A particle in a polyiamond of 24 triangles

·· ▼A ▲B ▼C ▲D ·· ·· ·· ··
·· ▲E ▼F ▲G ▼H ▲I ▼J ▲K ▼L
▲M ▼N ▲O ▼P ▲Q ▼R ▲S ▼T ··
▼U ▲V ▼W ▲X ·· ·· ·· ·· ··

These equilateral triangles of side 1 are joined along their common edges. Bound the lowest eigenvalue λ₁ of the continuum −∇² with hard walls. Then enclose the next levels.

Bounds are rounded outwards (lower ones down, upper ones up), and the tabulated levels μ are rounded down. Gaps and ratios come from the printed bounds.

The area is 6√3, so Faber–Krahn gives λ₁ ≥ 1.748. Along the three lattice directions, chord lengths ℓ are at most (4, 4, 3) in E, F, G, H, N, O and P; (4, 4, 2) in M; (4, 3, 2) in B, C, D, I, Q, R, S and W. Each chord costs at least π²/ℓ², |∇ψ|² is 2/3 of the three squared derivatives' sum, and no triangle, listed or not, has a smaller Σ1/ℓ² than the first, so λ₁ ≥ (2π²/3)(1/16 + 1/16 + 1/9) ≥ 1.553.

Crouzeix–Raviart functions are linear on each triangle and match only at edge midpoints. Their lowest level μ obeys μu = 16u − 4s, where s sums u over the other edges of an edge's two triangles. By Collatz–Wielandt, the largest s/u for any positive u on the 28 inner edges bounds μ from below:

edge | u | s | s/u ≤
AB | 28 | 34 + 61 = 95 | 3.393
BC | 34 | 28 + 61 + 26 = 115 | 3.383
BF | 61 | 28 + 34 + 58 + 89 = 209 | 3.427
CD | 26 | 34 + 55 = 89 | 3.424
DH | 55 | 26 + 91 + 72 = 189 | 3.437
EF | 58 | 61 + 48 + 89 = 198 | 3.414
EN | 48 | 58 + 38 + 67 = 163 | 3.396
FG | 89 | 61 + 58 + 91 + 96 = 306 | 3.439
GH | 91 | 55 + 89 + 96 + 72 = 312 | 3.429
GP | 96 | 89 + 91 + 84 + 66 = 330 | 3.438
HI | 72 | 55 + 91 + 44 + 57 = 247 | 3.431
IJ | 44 | 72 + 57 + 20 = 149 | 3.387
IR | 57 | 72 + 44 + 46 + 34 = 196 | 3.439
JK | 20 | 44 + 10 + 13 = 67 | 3.350
KL | 10 | 20 + 13 = 33 | 3.300
KT | 13 | 20 + 10 + 14 = 44 | 3.385
MN | 38 | 48 + 15 + 67 = 130 | 3.422
MU | 15 | 38 + 13 = 51 | 3.400
NO | 67 | 48 + 38 + 84 + 60 = 230 | 3.433
OP | 84 | 96 + 67 + 60 + 66 = 289 | 3.441
OW | 60 | 67 + 84 + 29 + 26 = 206 | 3.434
PQ | 66 | 96 + 84 + 46 = 226 | 3.425
QR | 46 | 57 + 66 + 34 = 157 | 3.414
RS | 34 | 57 + 46 + 14 = 117 | 3.442
ST | 14 | 13 + 34 = 47 | 3.358
UV | 13 | 15 + 29 = 44 | 3.385
VW | 29 | 60 + 13 + 26 = 99 | 3.414
WX | 26 | 60 + 29 = 89 | 3.424

So μ ≥ 16 − 4×117/34 = 38/17, from RS. Liu's bound 1/λ₁ ≤ 1/μ + (0.1893h)² allows for what such functions miss on triangles of side h. With h = 1 it gives λ₁ ≥ 2.069. From above, take a continuous piecewise linear ψ with these values on the lattice with h = 1/2, where dots lie on the wall:

     ·   ·   ·   ·   ·
       ·   3   7   6   ·
         ·  10  13  10   ·   ·   ·   ·   ·
       ·  10  17  17  12   7   4   1   ·
     ·   9  16  18  16  11   7   3   ·
   ·   6  12  13  11   9   6   3   ·
 ·   3   7   8   ·   ·   ·   ·   ·
   ·   3   4   2   ·
     ·   ·   ·   ·   ·

With Σψ² = 3194 and Σψψ′ = 7966 over neighbouring pairs, λ₁ ≤ 32(9582 − 7966)/(9582 + 7966) ≤ 2.947. On finer meshes, the same two methods give:

h | edges | μ | lower | upper | gap/upper | time
1/2 | 128 | 2.5378 | 2.481 | 2.937 | 16% | 10 ms
1/4 | 544 | 2.6327 | 2.617 | 2.769 | 5.5% | 20 ms
1/8 | 2240 | 2.668 | 2.664 | 2.718 | 2.0% | 50 ms
1/16 | 9088 | 2.6817 | 2.680 | 2.701 | 0.78% | 0.8 s (also bounding λ₂ to λ₉)

The finest mesh also proves λ₂ ≥ ρ = 4.79. For a normalized trial state u of energy Λ < ρ and a field σ with div σ = −Λu, let η² = ∫|σ − ∇u|². Lehmann–Goerisch gives 1/λ₁ ≤ 1/Λ + ρη²/(Λ²(ρ − Λ)).

degree | triangles | η² | lower | upper Λ | gap/upper | time
2 | 96 | 0.0336 | 2.639 | 2.715 | 2.8% | 20 ms
4 | 96 | 0.0080 | 2.677 | 2.696 | 0.70% | 20 ms
2 | 164, graded | 0.0054 | 2.683 | 2.696 | 0.48% | 20 ms
4 | 232, graded | 3.9×10⁻⁵ | 2.690376 | 2.6904655 | 0.0033% | 40 ms

With λ₆ ≥ 12.3 and five trial states of degree 4, the matrix form of the same bound gives:

level | Liu, h = 1/16 | lower | upper | upper over λ₁'s
2 | 4.790 | 4.80369 | 4.80382 | 1.79
3 | 5.881 | 5.89515 | 5.89528 | 2.19
4 | 8.460 | 8.48250 | 8.48270 | 3.15
5 | 9.457 | 9.48114 | 9.48129 | 3.52